Density-matrix bounds for H₃SiO⁻ as its Si–H bonds stretch, (6e, 6o)

The model geometry is C3v, with these bond lengths in Å: Si–O 1.57; each Si–H 1.54. Angle: H1–Si–H2 100°. From there Si–H1, Si–H2 and Si–H3 are set to r = 1.3, 1.54, 1.8, 2.2, 2.6, 3.1 and 3.9 Å, the pieces moving rigidly. At each point H is the Coulomb Hamiltonian of 6 electrons in the 6 natural orbitals of a ¹A′ CASSCF/def2-SVP solution, with 10 inner orbitals (8 a′, 2 a″) kept full. This finite model is defined by its integrals in double precision, and its lower bounds say nothing about the continuum.

Orbitals at 1.54 Å (Cs labels; main atomic weights):
1 (a′): σ(Si–H); H 1s 51%, Si 3s 32%
2 (a′): σ(Si–H1); H1 1s 45%, Si 3p 28%
3 (a″): σ(Si–H2, Si–H3); H2/H3 1s 68%, Si 3p 28%
4 (a′): σ*(Si–H); H 1s 46%, Si 3s 43%
5 (a′): σ*(Si–H1); Si 3p 47%, H1 1s 20%, non-valence 19%
6 (a″): σ*(Si–H2, Si–H3); Si 3p 47%, H2/H3 1s 30%, non-valence 19%

E(r) is H's lowest singlet eigenvalue, in millihartree (mEh) from −365.396 hartree. The correlation energy will mean its depth below the restricted Hartree–Fock solution of H that is reached from Φ, the closed-shell determinant of these orbitals with most weight in that state. How do the lower bounds hold up along this path, and do MP2 or coupled cluster fall below them?

Energy bounds are rounded outwards (lower ones down, upper ones up), and MP2, CCSD and CCSD(T) energies towards E. The bounds' gaps, and the percentages that follow, come from the printed numbers.

⟨H⟩ is linear in the one- and two-electron density matrices (the moments), so its minimum under conditions that every state obeys is a lower bound, here certified in interval arithmetic. The minimizing moments are called the optimum. With annihilators a, occupations n = a†a and their total N, ⟨B†B⟩ ≥ 0 for any linear combination B of monomials aa (D), a†a† (Q) or a†a (G). For aaa (T1) or a†aa (T2), the three-electron terms cancel in ⟨B†B + BB†⟩ ≥ 0. The moments are spin-invariant, and obey the sum rules ⟨X(N − 6)⟩ = ⟨XS_z⟩ = 0 for X = 1 or a†a.

Full CI gives the trial state Ψ (¹A′), which is numerically exact, so the gaps below are the lower bounds' own slack.
r | natural occupations | weight of Φ | correlation energy | E ≤
1.3 Å | 1.99 1.99 1.99 0.01 0.01 0.01 | 0.98 | 29.9 | 36.827
1.54 Å | 1.99 1.98 1.98 0.03 0.01 0.01 | 0.97 | 39.5 | −39.064
1.8 Å | 1.97 1.96 1.96 0.05 0.03 0.03 | 0.95 | 54.6 | −6.799
2.2 Å | 1.95 1.90 1.90 0.15 0.05 0.05 | 0.87 | 86.5 | 96.742
2.6 Å | 1.94 1.75 1.75 0.38 0.09 0.09 | 0.73 | 131 | 180.263
3.1 Å | 1.96 1.55 1.55 0.68 0.12 0.12 | 0.56 | 192 | 231.052
3.9 Å | 1.98 1.46 1.46 0.81 0.15 0.15 | 0.49 | 238 | 265.990

Lower bounds, with each gap as a share of the correlation energy:
r | DQ | DQG | DQG+T1 | DQG+T1+T2
1.3 Å | 11.9 (83%) | 34.62 (7.4%) | 36.680 (0.49%) | 36.821 (0.020%)
1.54 Å | −71.2 (81%) | −41.36 (5.8%) | −39.241 (0.45%) | −39.073 (0.023%)
1.8 Å | −51.3 (82%) | −9.73 (5.4%) | −7.117 (0.58%) | −6.823 (0.044%)
2.2 Å | 36.0 (70%) | 91.32 (6.3%) | 95.849 (1.0%) | 96.629 (0.13%)
2.6 Å | 81.6 (75%) | 169.34 (8.3%) | 178.09 (1.7%) | 179.949 (0.24%)
3.1 Å | 86.3 (75%) | 217.27 (7.2%) | 228.39 (1.4%) | 230.680 (0.19%)
3.9 Å | 93.3 (73%) | 255.15 (4.6%) | 264.214 (0.75%) | 265.742 (0.10%)
mean seconds | 0.02 | 0.04 | 0.07 | 0.4

Next is the DQG optimum, uncertified. An eigenvalue is the least value of a condition's mean square over B with coefficients of norm 1 (– if above −10⁻⁵).
r | DQG gap | largest difference from Ψ's occupations | T1 eigenvalue | T2 eigenvalue | gap closed by T1
1.3 Å | 2.207 | 0.0022 | −0.0019 | −0.0027 | 93%
1.54 Å | 2.296 | 0.0016 | −0.0026 | −0.0041 | 92%
1.8 Å | 2.931 | 0.0024 | −0.0047 | −0.0077 | 89%
2.2 Å | 5.422 | 0.011 | −0.012 | −0.019 | 84%
2.6 Å | 10.923 | 0.030 | −0.021 | −0.033 | 80%
3.1 Å | 13.782 | 0.038 | −0.027 | −0.045 | 81%
3.9 Å | 10.84 | 0.043 | −0.028 | −0.036 | 84%

At 1.54 Å, Ψ has the leading weights |222000⟩ 0.973, |112110⟩ 0.0040, |121101⟩ 0.0040 (digits are occupations of that point's natural orbitals, in order). The DQG optimum violates T2, for example on orbitals 1 [σ(Si–H)], 4 [σ*(Si–H)] and 5 [σ*(Si–H1)]. Take B₁ = a†₁↓a₄↑a₁↑ and B₂ = a†₅↓a₅↑a₄↑ (braces are anticommutators).
rounded mean of | Ψ | DQG
{B₁†, B₁} = n₁↑(1−n₁↓)n₄↑ + (1−n₁↑)n₁↓(1−n₄↑) = n₁↓ − n₁↑n₁↓ + n₁↑n₄↑ − n₁↓n₄↑ | 0.0038 | 0.0007
{B₂†, B₂} = n₄↑n₅↑(1−n₅↓) + (1−n₄↑)(1−n₅↑)n₅↓ | 0.0009 | −0.0001
{B₁†, B₂} = −[n₄↑ + (1−n₄↑)]a†₁↑a†₅↓a₅↑a₁↓ = −a†₁↑a†₅↓a₅↑a₁↓ | −0.0003 | −0.0011
The last column's −0.0001 for B₂ is already impossible, and the cross term makes it worse. For B = B₁ + B₂, ⟨B†B + BB†⟩ = 0.0007 − 0.0001 − 2×0.0011 = −0.0016, against 0.0041 in Ψ. Alone, this 2×2 block gives E ≥ −41.30, closing 2.6% of the gap.

That optimum also violates T1, for example on orbitals 1 [σ(Si–H)], 2 [σ(Si–H1)] and 5 [σ*(Si–H1)]. Take B₁ = a₅↑a₂↑a₁↓ and B₂ = a₅↓a₂↑a₁↑.
rounded mean of | Ψ | DQG
{B₁†, B₁} = n₁↓n₂↑n₅↑ + (1−n₁↓)(1−n₂↑)(1−n₅↑) = 1 − n₁↓ − n₂↑ − n₅↑ + n₁↓n₂↑ + n₁↓n₅↑ + n₂↑n₅↑ | 0.0031 | 0.0009
{B₂†, B₂} = n₁↑n₂↑n₅↓ + (1−n₁↑)(1−n₂↑)(1−n₅↓) | 0.0013 | 0.0001
{B₁†, B₂} = [n₂↑ + (1−n₂↑)]a†₁↓a†₅↑a₅↓a₁↑ = a†₁↓a†₅↑a₅↓a₁↑ | 0.0003 | 0.0011
In the last column the cross term's size exceeds the Cauchy–Schwarz limit √(0.0009×0.0001) = 0.0003. For B = B₁ − B₂, ⟨B†B + BB†⟩ = 0.0009 + 0.0001 − 2×0.0011 = −0.0012, against 0.0038 in Ψ. Alone, this 2×2 block gives E ≥ −41.34, closing 0.9% of the gap.

At 3.1 Å, where the DQG gap is largest in mEh, Ψ has the leading weights |222000⟩ 0.564, |220200⟩ 0.121, |202200⟩ 0.121. The DQG optimum violates T1, for example on orbitals 1 [on Si], 5 [σ*(Si–H1)] and 6 [σ*(Si–H2, Si–H3)]. Take B₁ = a₅↓a₅↑a₁↑ and B₂ = a₆↓a₆↑a₁↑.
rounded mean of | Ψ | DQG
{B₁†, B₁} = n₁↑n₅↑n₅↓ + (1−n₁↑)(1−n₅↑)(1−n₅↓) = 1 − n₁↑ − n₅↑ − n₅↓ + n₁↑n₅↑ + n₁↑n₅↓ + n₅↑n₅↓ | 0.020 | 0.012
{B₂†, B₂} = n₁↑n₆↑n₆↓ + (1−n₁↑)(1−n₆↑)(1−n₆↓) | 0.020 | 0.012
{B₁†, B₂} = [n₁↑ + (1−n₁↑)]a†₅↑a†₅↓a₆↓a₆↑ = a†₅↑a†₅↓a₆↓a₆↑ | 0.007 | 0.021
In the last column the cross term's size exceeds the Cauchy–Schwarz limit √(0.012×0.012) = 0.012. For B = B₁ − B₂, ⟨B†B + BB†⟩ = 0.012 + 0.012 − 2×0.021 = −0.018, against 0.026 in Ψ. Alone, this 2×2 block gives E ≥ 217.47, closing 1.5% of the gap.

That optimum also violates T2, for example on orbitals 1 [on Si], 2 [σ(Si–H1)], 3 [σ(Si–H2, Si–H3)], 5 [σ*(Si–H1)] and 6 [σ*(Si–H2, Si–H3)]. Take B₁ = a†₂↓a₆↓a₁↑ and B₂ = a†₃↓a₅↓a₁↑.
rounded mean of | Ψ | DQG
{B₁†, B₁} = n₁↑(1−n₂↓)n₆↓ + (1−n₁↑)n₂↓(1−n₆↓) = n₂↓ − n₁↑n₂↓ + n₁↑n₆↓ − n₂↓n₆↓ | 0.036 | 0.010
{B₂†, B₂} = n₁↑(1−n₃↓)n₅↓ + (1−n₁↑)n₃↓(1−n₅↓) | 0.036 | 0.010
{B₁†, B₂} = −[n₁↑ + (1−n₁↑)]a†₃↓a†₆↓a₅↓a₂↓ = −a†₃↓a†₆↓a₅↓a₂↓ | −0.017 | −0.018
In the last column the cross term's size exceeds the Cauchy–Schwarz limit √(0.010×0.010) = 0.010. For B = B₁ + B₂, ⟨B†B + BB†⟩ = 0.010 + 0.010 − 2×0.018 = −0.016, against 0.038 in Ψ. Alone, this 2×2 block gives E ≥ 217.41, closing 1.0% of the gap.

At 3.9 Å, Ψ has the leading weights |222000⟩ 0.487, |220200⟩ 0.137, |202200⟩ 0.137. The DQG optimum violates T1, for example on orbitals 1 [on Si], 5 [σ*(Si–H1)] and 6 [σ*(Si–H2, Si–H3)]. For B = a₆↓a₅↑a₁↑, {B†, B} = n₁↑n₅↑n₆↓ + (1−n₁↑)(1−n₅↑)(1−n₆↓) = 1 − n₁↑ − n₅↑ − n₆↓ + n₁↑n₅↑ + n₁↑n₆↓ + n₅↑n₆↓ has the mean 0.009 in Ψ, but −0.009 in that optimum. Alone, this inequality, the better of two tried, gives E ≥ 255.47, closing 3.0% of the gap.

MP2, CCSD (iterated from the CISD amplitudes) and CCSD(T) are floating-point values for the same H, on the restricted Hartree–Fock solution that Φ relaxes to. A value below a lower bound is marked with the first rung that shows it. A – means that the method was not run, the reference being too poor, or did not converge. Unmarked values lie above E.
r | HOMO–LUMO gap (hartree) | MP2 | CCSD | CCSD(T)
1.3 Å | 1.27 | 45.6 | 36.867 | 36.838
1.54 Å | 0.94 | −25.5 | −38.988 | −39.041
1.8 Å | 0.69 | 14.1 | −6.58 | −6.729
2.2 Å | 0.45 | 134.4 | 97.83 | 97.05
2.6 Å | 0.30 | 241.4 | 184.1 | 180.94
3.1 Å | 0.19 | 306.2 | 244.4 | 232.91
3.9 Å | 0.11 | 250.9 < DQG | – | –
MP2 is below this H's exact energy at 3.9 Å, by at least 265.742 − 250.9 = 14.842 mEh (6.2% of the correlation energy).

One point's lower bound and another's upper bound enclose E(3.9 Å) − E(1.54 Å), which the trial energies put at 305.054.
conditions | at least | at most | width over that
DQG | 255.15 − (−39.064) = 294.214 | 265.990 − (−41.36) = 307.35 | 4.3%
DQG+T1 | 264.214 − (−39.064) = 303.278 | 265.990 − (−39.241) = 305.231 | 0.64%
DQG+T1+T2 | 265.742 − (−39.064) = 304.806 | 265.990 − (−39.073) = 305.063 | 0.084%
DQG proves that 1.54 Å is the lowest of these points in this orbital space, whereas DQ cannot rule out 1.8 Å.